The order of the low levels of two electrons on charges 1, 3/2, 3/2, 3/2 and 3/2 (centred square, R = 1.5 bohr)

Two electrons move in the continuum around fixed point charges: X(2), X(3), X(4) and X(5) go round a square, at a distance R from X(1) at its centre, where R = 1.5. In atomic units Ĥ = h₁ + h₂ + 1/r₁₂, with h = −∇²/2 − 1/r_X(1) − (3/2)/r_X(2) − (3/2)/r_X(3) − (3/2)/r_X(4) − (3/2)/r_X(5). Energies omit the Coulomb energy among the centres, 4·(3/2)/1.5 + 4·(9/4)/2.121 + 2·(9/4)/3 ≈ 9.743. The point group is D4h, with X(1) at (0, 0, 0) and X(2) at (1.50, 0, 0) and the others placed by symmetry. Levels are numbered 1¹A₁g, 2¹A₁g, … in each sector. How much of their order can be proved?

Bounds are rounded outwards (lower ones down, upper ones up). Gaps come from the printed numbers.

The states of h below −1.2 are counted by the eigenvalues above 1 of its Birman–Schwinger kernel. Expanding that in 1425 Sturmians, with a bound on the rest, shows that eigenvalue number 27 is at most 0.971, so there are only 26: 5×a₁g + 4×eu + 2×b₁g + 3×a₂u + 2×b₂g + 2×eg + b₂u + b₁u. Gaussian orbitals |i⟩ approximate those, and 2×eu + b₂g + eg + a₁g more allow for correlation. Bounds on their residuals prove h ≥ Σ eᵢ|i⟩⟨i| − 1.2(1 − P), where P projects on all 34. These are the main ones used below, with their radius about the centre of charge, their mean inverse distance from each kind of centre (which shows where they sit) and their e:

orbital | √⟨r²⟩ | ⟨1/r_X(1)⟩ | ⟨1/r_X(2)⟩ | e
1a₁g | 1.21 | 1.22 | 0.71 | −4.454
1eu | 1.61 | 0.72 | 0.76 | −3.657
1b₁g | 1.79 | 0.63 | 0.80 | −3.150
2a₁g | 1.81 | 1.07 | 0.65 | −2.777
1a₂u | 1.7 | 0.72 | 0.52 | −2.741
1b₂g | 2.1 | 0.54 | 0.52 | −2.279
1eg | 2.3 | 0.52 | 0.47 | −2.054
3a₁g | 2.4 | 0.50 | 0.44 | −2.026

Without repulsion a configuration has its bare energy, the sum of its e. A state with an electron outside P is only known to lie above −4.454 − 1.2 = −5.654, a ceiling on every bound from these orbitals. Bazley's projection restores part of the repulsion: by Cauchy–Schwarz, 1/r₁₂ is at least the operator that is (Q r₁₂ Q)⁻¹ on a set Q of configurations and 0 elsewhere, so that replacement lowers every level. Here Q holds all 1156 products, and the true Ĥ in the same space gives upper bounds (38 s). Each gap is relative to the level's distance below the one-electron ion at −4.453.

level | leading configuration (uncertified) | its bare energy | lower | upper | gap
1¹A₁g | (1a₁g)² 96% | −4.454 − 4.454 = −8.908 | −8.191 | −8.160 | 0.84%
1³Eu | 1a₁g 1eu 99% | −4.454 − 3.657 = −8.111 | −7.615 | −7.607 | 0.25%
1¹Eu | 1a₁g 1eu 95% | −4.454 − 3.657 = −8.111 | −7.399 | −7.362 | 1.3%
1¹B₁g | 1a₁g 1b₁g 73% | −4.454 − 3.150 = −7.604 | −7.112 | −7.096 | 0.61%
1³B₁g | 1a₁g 1b₁g 99% | −4.454 − 3.150 = −7.604 | −7.090 | −7.068 | 0.84%
1³A₂g | (1eu)² 99% | −3.657 − 3.657 = −7.314 | −6.822 | −6.813 | 0.38%
1¹B₂g | (1eu)² 96% | −3.657 − 3.657 = −7.314 | −6.819 | −6.809 | 0.42%
2¹A₁g | (1eu)² 74% | −3.657 − 3.657 = −7.314 | −6.731 | −6.687 | 2.0%
1³A₁g | 1a₁g 2a₁g 98% | −4.454 − 2.777 = −7.231 | −6.715 | −6.689 | 1.2%
1³A₂u | 1a₁g 1a₂u 98% | −4.454 − 2.741 = −7.195 | −6.687 | −6.668 | 0.86%
1¹A₂u | 1a₁g 1a₂u 95% | −4.454 − 2.741 = −7.195 | −6.598 | −6.555 | 2.0%
2¹B₁g | (1eu)² 69% | −3.657 − 3.657 = −7.314 | −6.586 | −6.501 | 4.2%
3¹A₁g | 1a₁g 2a₁g 73% | −4.454 − 2.777 = −7.231 | −6.521 | −6.438 | 4.2%
2³Eu | 1eu 1b₁g 98% | −3.657 − 3.150 = −6.807 | −6.393 | −6.381 | 0.62%
1³B₂g | 1a₁g 1b₂g 98% | −4.454 − 2.279 = −6.733 | −6.267 | −6.254 | 0.72%
2¹B₂g | 1a₁g 1b₂g 92% | −4.454 − 2.279 = −6.733 | −6.222 | −6.193 | 1.7%
2¹Eu | 1eu 1b₁g 68% | −3.657 − 3.150 = −6.807 | −6.185 | −6.142 | 2.5%
1¹Eg | 1a₁g 1eg 78% | −4.454 − 2.054 = −6.508 | −6.090 | −6.078 | 0.74%
1³Eg | 1a₁g 1eg 93% | −4.454 − 2.054 = −6.508 | −6.074 | −6.059 | 0.93%
2³A₁g | 1a₁g 3a₁g 97% | −4.454 − 2.026 = −6.480 | −6.063 | −6.046 | 1.1%
4¹A₁g | 1a₁g 3a₁g 93% | −4.454 − 2.026 = −6.480 | −6.051 | −6.029 | 1.4%
3³Eu | 1eu 2a₁g 88% | −3.657 − 2.777 = −6.434 | −5.960 | −5.937 | 1.5%

The same calculation puts every other level at −5.930 or above, so exactly 9·1 + 3·2 + 6·3 + 4·6 = 57 states lie lower, counting each level's spin and spatial degeneracy. The proved order is 1¹A₁g < 1³Eu < 1¹Eu < 1¹B₁g < 1³B₁g < {1³A₂g, 1¹B₂g} < {2¹A₁g, 1³A₁g, 1³A₂u} < {1¹A₂u, 2¹B₁g, 3¹A₁g} < 2³Eu < 1³B₂g < 2¹B₂g < 2¹Eu < 1¹Eg < {1³Eg, 2³A₁g, 4¹A₁g} < 3³Eu, with chains of overlapping enclosures in braces. Within braces, 1³A₁g lies below 1³A₂u; 1¹A₂u lies below 3¹A₁g; 1³Eg lies below 4¹A₁g. Repulsion puts 1³A₂u below 2¹B₁g, although 1a₁g 1a₂u starts 0.119 above (1eu)².

Separate Temple–Lehmann bounds with correlated Gaussians narrow 1¹A₁g to [−8.1642244, −8.1641958], 1³Eu to [−7.607820, −7.607669], 1¹Eu to [−7.368039, −7.367816], 1¹B₁g to [−7.09906, −7.09883] and 2¹B₁g to [−6.51907, −6.51860]. That sharpens the order to 1¹A₁g < 1³Eu < 1¹Eu < 1¹B₁g < 1³B₁g < {1³A₂g, 1¹B₂g} < {2¹A₁g, 1³A₁g, 1³A₂u} < 1¹A₂u < {3¹A₁g, 2¹B₁g} < 2³Eu < 1³B₂g < 2¹B₂g < 2¹Eu < 1¹Eg < {1³Eg, 2³A₁g, 4¹A₁g} < 3³Eu. Within braces, 1³A₁g lies below 1³A₂u; 1³Eg lies below 4¹A₁g.

Where one configuration makes up at least half of both a triplet and a singlet of the same symmetry, the best of these enclosures test Hund's rule. The means are those of the pure configuration in each spin:

configuration | levels | ⟨r₁₂⟩ | ⟨1/r₁₂⟩ | singlet − triplet | lower level
1a₁g 1eu | 1³Eu, 1¹Eu | 2.18, 1.56 | 0.521, 0.829 | [0.239630, 0.240004] | triplet
1a₁g 1b₁g | 1³B₁g, 1¹B₁g | 2.06, 1.96 | 0.547, 0.696 | [−0.03106, −0.00883] | singlet
1a₁g 2a₁g | 1³A₁g, 3¹A₁g | 2.05, 1.90 | 0.558, 0.811 | [0.168, 0.277] | triplet
1a₁g 1a₂u | 1³A₂u, 1¹A₂u | 2.11, 1.82 | 0.547, 0.699 | [0.070, 0.132] | triplet
1eu 1b₁g | 2³Eu, 2¹Eu | 2.60, 1.82 | 0.434, 0.801 | [0.196, 0.251] | triplet
1a₁g 1b₂g | 1³B₂g, 2¹B₂g | 2.32, 2.27 | 0.500, 0.565 | [0.032, 0.074] | triplet
1a₁g 1eg | 1³Eg, 1¹Eg | 2.43, 2.40 | 0.476, 0.516 | [−0.031, −0.004] | singlet
1a₁g 3a₁g | 2³A₁g, 4¹A₁g | 2.55, 2.53 | 0.450, 0.486 | [−0.005, 0.034] | undecided